Beyond T2 with three-electron density matrices: cyclopropenethione (C₃H₂S), (8e, 8o)

The model geometry is planar C2v, with these bond lengths in Å: C1–S 1.62; C1–C2, C1–C3 1.43; C2–C3 1.33; C2–H1, C3–H2 1.09. Angle: H1–C2–C1 151°. H is the Coulomb Hamiltonian of 8 electrons in the 8 natural orbitals of a ¹A₁ CASSCF/cc-pVDZ solution, with 14 inner orbitals (9 a₁, 1 b₁, 4 b₂) kept full. This finite model is defined by its integrals in double precision, and its lower bounds say nothing about the continuum.

Orbitals (C2v labels; main atomic weights):
1 (a₁): σ(C–H); H 1s 41%, C2/C3 2p 35%
2 (b₂): σ(C–H); H 1s 42%, C2/C3 2p 36%
3 (b₁): π(C–S, C–C); C1 2p 40%, S 3p 37%
4 (b₁): π(C2–C3); C2/C3 2p 64%, S 3p 35%
5 (a₂): π*(C2–C3); C2/C3 2p 100%
6 (b₁): π*(C–S, C–C); C1 2p 55%, S 3p 27%
7 (a₁): σ*(C–H); H 1s 56%, C2/C3 2s 23%
8 (b₂): σ*(C–H); H 1s 55%, C2/C3 2p 22%

The determinant Φ with occupations |22220000⟩ lies at −512.2041 hartree. E is H's lowest singlet eigenvalue, in millihartree (mEh) from there, and −E will be called the correlation energy. How much of the gap that the two-electron conditions leave do the four three-electron conditions close, and which of them matter?

Energy bounds are rounded outwards (lower ones down, upper ones up). The gaps and percentages that follow come from the printed numbers, except the last sentence's shares, which are rounded to add up to 100%.

⟨H⟩ is linear in the one- and two-electron density matrices (the moments), so its minimum under conditions that every state obeys is a lower bound, here certified in interval arithmetic. The minimizing moments are called the optimum. With annihilators a, occupations n = a†a and their total N, ⟨B†B⟩ ≥ 0 for any linear combination B of monomials aa (D), a†a† (Q) or a†a (G). For aaa (T1) or a†aa (T2), the three-electron terms cancel in ⟨B†B + BB†⟩ ≥ 0. The moments are spin-invariant, and obey the sum rules ⟨X(N − 8)⟩ = ⟨XS_z⟩ = 0 for X = 1 or a†a.

Full CI (468 ¹A₁ functions) gives a state Ψ with the leading weights |22220000⟩ 0.928, |22202000⟩ 0.016, |22020200⟩ 0.012, |22112000⟩ 0.0087, |11220011⟩ 0.0073, |22110200⟩ 0.0066. Ψ proves E ≤ −75.7670 and is numerically exact, so a lower bound's gap to that is its own slack. With two-electron moments alone:
conditions | E ≥ | gap | gap over −E | seconds
DQG | −84.71 | 8.943 | 12% | 0.2
DQG+T1 | −76.876 | 1.109 | 1.5% | 0.4
DQG+T1+T2 | −75.8641 | 0.0971 | 0.13% | 2.1

T1 and T2 each ask only that a sum of two squares be positive. With three-electron moments as further unknowns, each square can be held positive alone: ⟨B†B⟩ ≥ 0 for B of type aaa (D3) and a†a†a† (Q3), which add up to T1, and a†aa (E3) and a†a†a (F3), which add up to T2. The sum rules, now also with X = a†a†aa, tie the 56 electron triples to the 28 pairs. The unknowns grow from 319 to 4,361, and the new conditions are matrices of these sizes, by spatial symmetry.
operators | a₁ | a₂ | b₁ | b₂
D3, Q3, spin 1/2 | 42 | 41 | 43 | 42
D3, Q3, spin 3/2 | 14 | 17 | 11 | 14
E3, F3, spin 1/2 | 128 | 124 | 132 | 128
E3, F3, spin 3/2 | 56 | 58 | 54 | 56

Each line below adds some of them to DQG+T1+T2. An eigenvalue is the least value of a condition's mean square over B with coefficients of norm 1, and the last column has those below −10⁻⁵ of the conditions left out, at the optimum found. That optimum is uncertified. Its three-electron moments do not enter ⟨H⟩ and need not be unique, so one violated inequality can sometimes be mended at no cost, even where the whole condition cannot.
added | E ≥ | gap over −E | share of the DQG+T1+T2 gap closed | seconds | eigenvalues
D3 and Q3 | −75.8635 | 0.13% | 0.6% | 55 | E3 −0.0011, F3 −0.0012
E3 | −75.8013 | 0.045% | 65% | 65 | D3 −0.00001, Q3 −0.00095, F3 −0.0011
F3 | −75.8025 | 0.047% | 63% | 70 | D3 −0.00051, E3 −0.00066
E3 and F3 | −75.7771 | 0.013% | 90% | 81 | –
all four | −75.7767 | 0.013% | 90% | 81 | –

With D3 and Q3, the optimum violates F3, for example on orbitals 1, 2 [σ(C–H)], 5 [π*(C2–C3)] and 6 [π*(C–S, C–C)]. Take B₁ = a†₂↑a†₆↑a₅↓ and B₂ = a†₁↑a†₆↑a₆↓.
rounded mean of | Ψ | optimum
B₁†B₁ = (1−n₂↑)n₅↓(1−n₆↑) = n₅↓ − n₂↑n₅↓ − n₅↓n₆↑ + n₂↑n₅↓n₆↑ | 0.00116 | 0.00099
B₂†B₂ = (1−n₁↑)(1−n₆↑)n₆↓ | 0.00019 | 0.00009
B₁†B₂ = −(1−n₆↑)a†₁↑a†₅↓a₆↓a₂↑ | −0.00037 | −0.00042
In the last column the cross term's size exceeds the Cauchy–Schwarz limit √(0.00099×0.00009) = 0.00030. For B = B₁ + 2B₂, ⟨B†B⟩ = 0.00099 + 4×0.00009 − 4×0.00042 = −0.00033, against 0.00044 in Ψ. T2 lets this pass, because the optimum's ⟨BB†⟩ is about 0.029, which makes up for it. Imposing this 2×2 block alone gains next to nothing.

With E3, the optimum violates F3, for example on orbitals 1, 2 [σ(C–H)] and 3 [π(C–S, C–C)]. For B = a†₂↑a†₃↑a₁↓, B†B = n₁↓(1−n₂↑)(1−n₃↑) = n₁↓ − n₁↓n₂↑ − n₁↓n₃↑ + n₁↓n₂↑n₃↑ has the mean 0.00013 in Ψ, but −0.00009 in that optimum. T2 lets this pass, because the optimum's ⟨BB†⟩ is about 0.0052, which makes up for it. Imposing this inequality alone gains next to nothing.

With F3, the optimum violates E3, for example on orbitals 5 [π*(C2–C3)], 6 [π*(C–S, C–C)] and 7, 8 [σ*(C–H)]. Take B₁ = a†₈↓a₈↑a₅↓, B₂ = a†₈↓a₇↑a₆↓ and B₃ = a†₆↑a₈↑a₇↑.
rounded mean of | Ψ | optimum
B₁†B₁ = n₅↓n₈↑(1−n₈↓) = n₅↓n₈↑ − n₅↓n₈↑n₈↓ | 0.00106 | 0.00101
B₂†B₂ = n₆↓n₇↑(1−n₈↓) | 0.00032 | 0.00025
B₃†B₃ = (1−n₆↑)n₇↑n₈↑ | 0.00010 | 0.00007
B₁†B₂ = (1−n₈↓)a†₅↓a†₈↑a₇↑a₆↓ | −0.00034 | −0.00034
B₁†B₃ = −n₈↑a†₅↓a†₆↑a₈↓a₇↑ | −0.00001 | −0.00019
B₂†B₃ = −n₇↑a†₆↑a†₆↓a₈↓a₈↑ | 0.00000 | −0.00014
For B = B₁ + 2B₂ + 2B₃, the last column gives ⟨B†B⟩ = 0.00101 + 4×0.00025 + 4×0.00007 − 4×0.00034 − 4×0.00019 − 8×0.00014 = −0.00095, against 0.00134 in Ψ. T2 lets this pass, because the optimum's ⟨BB†⟩ is about 0.13, which makes up for it. Imposing this 3×3 block alone gains next to nothing.

The optima can be compared with Ψ. In this selection, n with no arrow counts both spins, and S is an orbital's spin.
rounded mean of | Ψ | all four | DQG+T1+T2 | DQG
n₁, n₂ | 1.981 | 1.981 | 1.981 | 1.978
n₃ | 1.956 | 1.956 | 1.956 | 1.950
n₄ | 1.934 | 1.934 | 1.933 | 1.922
n₅ | 0.059 | 0.059 | 0.059 | 0.069
n₆ | 0.053 | 0.053 | 0.053 | 0.060
n₇ | 0.018 | 0.018 | 0.019 | 0.022
n₈ | 0.018 | 0.018 | 0.018 | 0.021
a†₅↑a†₅↓a₄↓a₄↑ | −0.126 | −0.126 | −0.127 | −0.129
a†₆↑a†₆↓a₃↓a₃↑ | −0.111 | −0.111 | −0.111 | −0.130
a†₆↑a†₆↓a₄↓a₄↑ | −0.078 | −0.078 | −0.078 | −0.087
S₃·S₄ | −0.012 | −0.012 | −0.012 | −0.008
S₁·S₂ | −0.006 | −0.006 | −0.006 | −0.004

So −75.7767 ≤ E ≤ −75.7670. The three-electron conditions divide the gap by about 0.0971/0.0097 = 10, for 39 times the run time. What is left is the sum of the certificate's squares in Ψ. In the one found, before rounding, F3 holds 48%, E3 holds 46%, D3 holds 4% and the others 2%.